O(3) quantum rotors on the checkerboard lattice

Each site of the infinite checkerboard lattice (a square lattice with both diagonals in every second square) has a unit vector n with 3 components, whose squared angular momentum L² has levels l(l + 1). A site has 4 square bonds and 2 diagonal bonds.
H = ½ Σ L_i² − Σ_square n_i·n_j − Σ_diagonal n_i·n_j.
Bound the ground-state energy per site, e.

Bounds are rounded outwards (lower ones down, upper ones up). Gaps come from the printed bounds.

Write the coupling as −3n·γn, where the matrix γ has 1/6 on square bonds and 1/6 on diagonal bonds. Then −1 ≤ γ ≤ 1, and dropping L² gives e ≥ −3. Next give each bond the share |γ_ij| of its ends' kinetic energy. Its ground state is rotation invariant, and there it is |γ_ij| times the pendulum L² − 6 cos θ, with cos θ = n_i·n_j, which is tridiagonal on the zonal harmonics C_l, since cos θ C_l = ((l + 1)C_(l+1) + l C_(l−1))/(2l + 1). Its off-diagonal entries are negative, so putting any positive numbers in place of the C_l bounds it by the least ratio of a row's value to its C_l. Successive ratios C_l/C_(l−1) = 0.51, 0.285, 0.177, 0.136, 1, 1, … give at least −3.062. The shares add up to ½ per site, so e ≥ −1.531.

Completing a square gives L_i² ≥ div F_i − F_i² for any tangent field F_i. For a matrix B = b(γ), let F_i be the part of (Bn)_i tangent to the sphere, and s = n_i·(Bn)_i. Then L_i² ≥ 2(B_ii − s) + s² − (Bn)_i², and s² − 2s ≥ −1. What is left of H is a quadratic form in unit vectors, which its extreme eigenvalue bounds, so
e ≥ tr b − 1/2 − ½ max(b² + 6γ),
with the trace taken per site and the maximum over −1 ≤ γ ≤ 1. Closed walks, with steps u = 1/6 and v = 1/6, give tr γ² = 4u² + 2v² = 1/6, tr γ³ = 12u²v = 1/18, tr γ⁴ = 36u⁴ + 40u²v² + 6v⁴ = 41/648, tr γ⁵ = 240u⁴v + 100u²v³ = 85/1944 and tr γ⁶ = 400u⁶ + 1140u⁴v² + 264u²v⁴ + 20v⁶ = 19/486, while tr γ = 0.
b = 2.04 − 1.47γ has tr b = 2.04 and b² + 6γ = 4.1616 + 0.0024γ + 2.1609γ² ≤ 6.325, so e ≥ −1.623.
b = 2.44 − 1.41γ − 0.84γ² has tr b = 2.3 and b² + 6γ = 5.9536 − 0.8808γ − 2.1111γ² + 2.3688γ³ + 0.7056γ⁴ ≤ 6.037, so e ≥ −1.219.
b = 2.45 − 1.27γ − 0.65γ² − 0.39γ³ has tr b = 2.32 and b² + 6γ = 6.0025 − 0.223γ − 1.5721γ² − 0.26γ³ + 1.4131γ⁴ + 0.507γ⁵ + 0.1521γ⁶ ≤ 6.02, so e ≥ −1.190.
The spherical model's b = √(6 − 6γ) has tr b ≥ 2.3722 by Gauss quadrature, so e ≥ −1.128, which is the spin-wave energy less 1/2.

From above, independent rotors with |ψ|² = exp(κ cos θ) have ⟨cos θ⟩ = m(κ) = coth κ − 1/κ and energy ¼κm − 3m². At κ = 4.3, m = 0.7678 and e ≤ −0.943. If |ψ|² is the distribution of the directions of correlated Gaussian vectors, the bound is only −0.650.

The table collects the lower bounds, by the degree of b. Gaps to −0.943 are relative to the best trial state's |e|, 0.943.
method | e ≥ | gap | seconds
single bonds | −1.531 | 62% | –
degree 1 | −1.623 | 72% | 0.005
degree 2 | −1.219 | 29% | 0.007
degree 3 | −1.190 | 26% | 0.01
degree 5 | −1.143 | 21% | 0.02
degree 8 | −1.132 | 20% | 0.08
square root | −1.128 | 20% | 0.1
So −1.128 ≤ e ≤ −0.943. Second-order perturbation theory gives −(2 × 1 + 1)/6 ≈ −0.500, above a trial state. Spin waves give −3 + 2.372 ≈ −0.63, above a trial state.

With N components, the coupling scaled as N(N − 1), and the better lower bound's gap relative to the size of the upper bound:
N | factor | e ≥ (bonds) | e ≥ (square root) | e ≤ | state | gap
2 | 1/3 | −0.536 | −0.441 | −0.352 | product | 25%
5 | 10/3 | −4.93 | −3.34 | −2.86 | product | 17%
9 | 12 | −17.32 | −11.13 | −9.69 | product | 15%
16 | 40 | −57.00 | −35.60 | −32.32 | Gaussian | 10%
32 | 496/3 | −233.67 | −143.33 | −136.62 | Gaussian | 4.9%